H₂⁺ at a bond length of 4 in a spheroidal cavity, lowest σu state: finding a lower bound with a short, complete proof

An electron moves around two fixed nuclei on the z axis: A, of charge 1, at z = −2, and B, of charge 1, at z = 2. Its distances are a from A and b from B. A hard wall confines it to a + b ≤ 20. E is the lowest level with angular momentum 0 about the z axis that is odd in z. In atomic units, without the constant Coulomb energy between A and B,
  H = −∇²/2 + V, with V = −1/a − 1/b.
A large variational calculation gives E ≈ −0.695549 (computed). The task is to prove a lower bound without a basis set, and to find an upper bound.

Use the prolate spheroidal coordinates λ = (a + b)/4 and μ = (a − b)/4, and let p = λ² − μ², so that 1 ≤ λ ≤ 5, −1 ≤ μ ≤ 1 and V = −λ/p. The lowest state is unique and has no nodes beyond those that its symmetry forces, so it is χ times a function of λ and μ that is even in μ, where χ = z. As ∇²χ = 0, ∇²(χf) = χΔf, where Δf = ∇²f + 2∇χ·∇f/χ. Then
  |∇λ|² = (λ² − 1)/(4p), |∇μ|² = (1 − μ²)/(4p), ∇λ·∇μ = 0, Δλ = λ/p − 1/(2λp), Δμ = 1/(2μp) − μ/p.

The local energy of φ = χ exp(−S) is
  W = Hφ/φ = V + ΔS/2 − |∇S|²/2.
For any state ψ of this form, integration by parts gives ⟨ψ|H − W|ψ⟩ = ∫|∇ψ − ψ∇φ/φ|²/2 ≥ 0, so E ≥ inf W (Barta's inequality). Here S must be finite inside the region. It may have cusps, but no kink across a surface, which would add a delta function to W. To be checked by hand, the proof must be short, so allow at most 30 terms in the numerator of W minus a constant, as one fraction in λ and μ. Limits are for ε → 0⁺. Proved bounds are rounded outwards.

A beam search adds simple terms to S one at a time, within that limit, with constants sized from the variational calculation. At each step it keeps up to three forms of S, judged by their gap to the computed E and the length of the numerator, and in all it tries about 60. The steps below retrace the start of the winning form, and show in hindsight that all but the last fall short of the final bound. Each new term is compared with others that are picked afterwards, from those that do clearly worse, or from the best few of those that are too long for the search.

Start with S = αλ + β ln(5 − λ), for which
  W = −α/(4λp) + (α − 2)λ/(2p) + β/(4λp(5 − λ)) − βλ/(2p(5 − λ)) − β(λ² − 1)/(8p(5 − λ)²) − (α − β/(5 − λ))²(λ² − 1)/(8p).
A search over simple configurations finds a few that bound inf W from above.
  At λ = 1 + ε, μ = 1 (at B), εW tends to C₁ = α/8 − β/32 − 1/2, which must not be negative.
  At λ = 4.8, μ = 1 (on the axis, 7.6 from B), W is W₁ = −α²/8 + 5αβ/4 − 25β²/8 + 5635α/52896 − 193475β/52896 − 120/551.
So inf W ≤ W₁ + 100C₁/19 = −α²/8 + 5αβ/4 − 25β²/8 + 40435α/52896 − 202175β/52896 − 1570/551, which is concave. Whatever the coefficients, that is at most −1.68.

Some candidates for a term γf, with all the coefficients optimized (computed):
  f | terms in the numerator | best γ | inf W
  ln(1 + λ) | 11 | 3.4 | −1.24
  1/(3 + μ) + 1/(3 − μ) | 33 | −7.2 | −0.90
  ln(1 + μ²) | 21 | −1.0 | −1.01
  μ² | 12 | −0.64 | −0.88
Another candidate within the limit, ln(3 + λ + μ) + ln(3 + λ − μ), does better at this step. But the winning form has f = μ², for which Δf = (3 − 5μ²)/(2p), so that S = αλ + β ln(5 − λ) + γμ² and
  W = −α/(4λp) + γ(1 − μ²)/(4p) + γ/(2p) + (α − 2)λ/(2p) − γμ²/p − γ²μ²(1 − μ²)/(2p) + β/(4λp(5 − λ)) − βλ/(2p(5 − λ)) − β(λ² − 1)/(8p(5 − λ)²) − (α − β/(5 − λ))²(λ² − 1)/(8p).
A search over simple configurations finds a few that bound inf W from above.
  At λ = 1, μ = 1 − ε (at B), εW tends to C₁ = α/8 − β/32 − γ/4 − 1/2, which must not be negative.
  At λ = 1, μ = 0.5 (between A and B, 1.0 from B), W is W₁ = −γ²/8 + α/3 − β/12 + 7γ/12 − 4/3.
  At λ = 4.8, μ = 1 (on the axis, 7.6 from B), W is W₂ = −α²/8 + 5αβ/4 − 25β²/8 + 5635α/52896 − 193475β/52896 − 25γ/1102 − 120/551.
So inf W ≤ W₁/2 + W₂/2 + 74C₁/57 = −α²/16 + 5αβ/8 − 25β²/16 − γ²/16 + 40435α/105792 − 202175β/105792 − 195γ/4408 − 785/551, which is concave. Whatever the coefficients, that is at most −0.83.

Some candidates for a term δf, with all the coefficients optimized (computed):
  f | terms in the numerator | best δ | inf W
  ln(λ) | 13 | 0.79 | −0.706
  ln(2 + λ + μ) + ln(2 + λ − μ) | 34 | 2.1 | −0.735
  λ/(1 + λ) | 21 | 2.9 | −0.708
The winning form has f = ln(λ), for which Δf = (3 − 1/λ²)/(4p), so that S = αλ + β ln(5 − λ) + γμ² + δ ln(λ).
The winning form has one more term, ln(1 + μ²), which raises inf W to about −0.6990 (computed). But no short proof is found beyond this step, so stop here.
This step's optimum has α ≈ 2.20, β ≈ −0.0933, γ ≈ −0.524 and δ ≈ 0.786. To leave room to round the coefficients, aim for E ≥ −0.707. No short proof of that is found, so settle for E ≥ −0.71.

Round the coefficients to fractions one at a time, optimizing the rest again. Repeat with larger denominators, and keep the shortest proof found. With S = 2.18λ − 0.1 ln(5 − λ) − 0.52μ² + 0.8 ln(λ),
  p(V + 0.71) = 0.71λ² − λ − 0.71μ²
  pΔS/2 = −0.1/λ² − 0.545/λ + 0.3 + 1.09λ − 0.025/(λ(5 − λ)) + 0.05λ/(5 − λ) − 0.0125/(5 − λ)² + 0.0125λ²/(5 − λ)² + 0.65μ² − 0.39
  p|∇S|²/2 = 0.125(0.8/λ + 2.18 + 0.1/(5 − λ))²(λ² − 1) + 0.1352μ²(1 − μ²)
The variables separate, as p(W + 0.71) = F + G with
  F = −0.1/λ² − 0.545/λ + 0.3 + 0.09λ + 0.71λ² − 0.025/(λ(5 − λ)) + 0.05λ/(5 − λ) − 0.0125/(5 − λ)² + 0.0125λ²/(5 − λ)² − 0.125(0.8/λ + 2.18 + 0.1/(5 − λ))²(λ² − 1)
  G = −0.39 − 0.1952μ² + 0.1352μ⁴
Numerically, F is lowest near λ = 1.00, at 0.46125, and G near μ = 0.85, at −0.46046. As p > 0, it is enough to prove F ≥ 0.461 and G ≥ −0.461.
Clearing the denominators of F,
  N = 20000λ²(5 − λ)²(F − 0.461) = −10000 − 51000λ + 203250λ² − 243880λ³ + 128411λ⁴ − 29020λ⁵ + 2319λ⁶
Put λ = 5 − 4v, with 0 ≤ v ≤ 1. Then
  N = 135000 − 2759000v + 20357200v² − 55477760v³ + 69769216v⁴ − 41523200v⁵ + 9498624v⁶
    = 15000(1 − v)²(3 − 28v + 25v²)² + 20000v²(1 − v)(3 − 4v²)² + 3000v(1 − v²)(2 − 3v²)² + 40v²(5 − 6v)² + 12v²(1 − v)²(9033 + 9700v³) + 2v(1 − v)⁴(9500 + 479395v + 115296v²) + 14v² + 8v⁴ + 8v⁵ + 2v⁶ + 8v⁷
Clearing the denominators of G,
  M = 5000(0.461 + G) = 355 − 976μ² + 676μ⁴
Using the symmetry, take 0 ≤ μ ≤ 1. Then
  M = 355 − 976μ² + 676μ⁴
    Its terms come closest to cancelling near μ² = 0.72, so try simple squares, including some that are small there, and choose among them by linear programming:
    = 40(5 − 7μ²)²/3 + 43(1 − μ²)²/2 + 1/6 + μ²/3 + 7μ⁴/6
In the final forms, every term is a product of squares and of factors that are nonnegative in the allowed ranges, so W ≥ −0.71 everywhere, and E ≥ −0.71.

For an upper bound, try ψ = χP, with P equal to (5 − λ) times a polynomial. With the parameters optimized (computed), a constant polynomial gives −0.2685. Add up to three more terms, one at a time, for as long as each closes at least 5% of the gap to the computed E and leaves the working short.
For the first of them, seven candidates are tried. The best, and a few of those that do clearly worse, would give:
  λ³: −0.3314
  λμ²: −0.2931
  λ: −0.3933
  μ⁴: −0.2690
Keep λ.
The other six are tried for the next term, and are listed in the same way:
  λ²μ²: −0.3975
  μ²: −0.3944
  λ²: −0.5109
  λ³: −0.4867
Keep λ².
The other five are tried for the next term, and are listed in the same way:
  λ³: −0.5978
  μ⁴: −0.5123
  λ²μ²: −0.5110
Keep λ³.

Take S = 0 and P = (48 − 40λ + 11λ² − λ³)(5 − λ). By the variational principle E ≤ ⟨WP² + |∇P|²/2⟩/⟨P²⟩, where ⟨X⟩ is the mean of X with weight |χ|². Here
  W = V + ΔS/2 − |∇S|²/2 = −λ/p
  P² = 57600 − 119040λ + 107104λ² − 54800λ³ + 17441λ⁴ − 3536λ⁵ + 446λ⁶ − 32λ⁷ + λ⁸
  |∇P|²/2 = −(15376 − 23560λ − 399λ² + 18504λ³ − 14021λ⁴ + 4960λ⁵ − 952λ⁶ + 96λ⁷ − 4λ⁸)/(2p)
The volume element times |χ|² is proportional to λ²μ²(λ² − μ²), with μ from 0 to 1 and λ from 1 to 5. Every integrand is then a polynomial.
With the exact means, ⟨P²⟩ ≈ 6.3951 and ⟨WP² + |∇P|²/2⟩ ≈ −3.7860, which proves E ≤ −0.5920.

Together, −0.71 ≤ E ≤ −0.5920, a window of 0.118.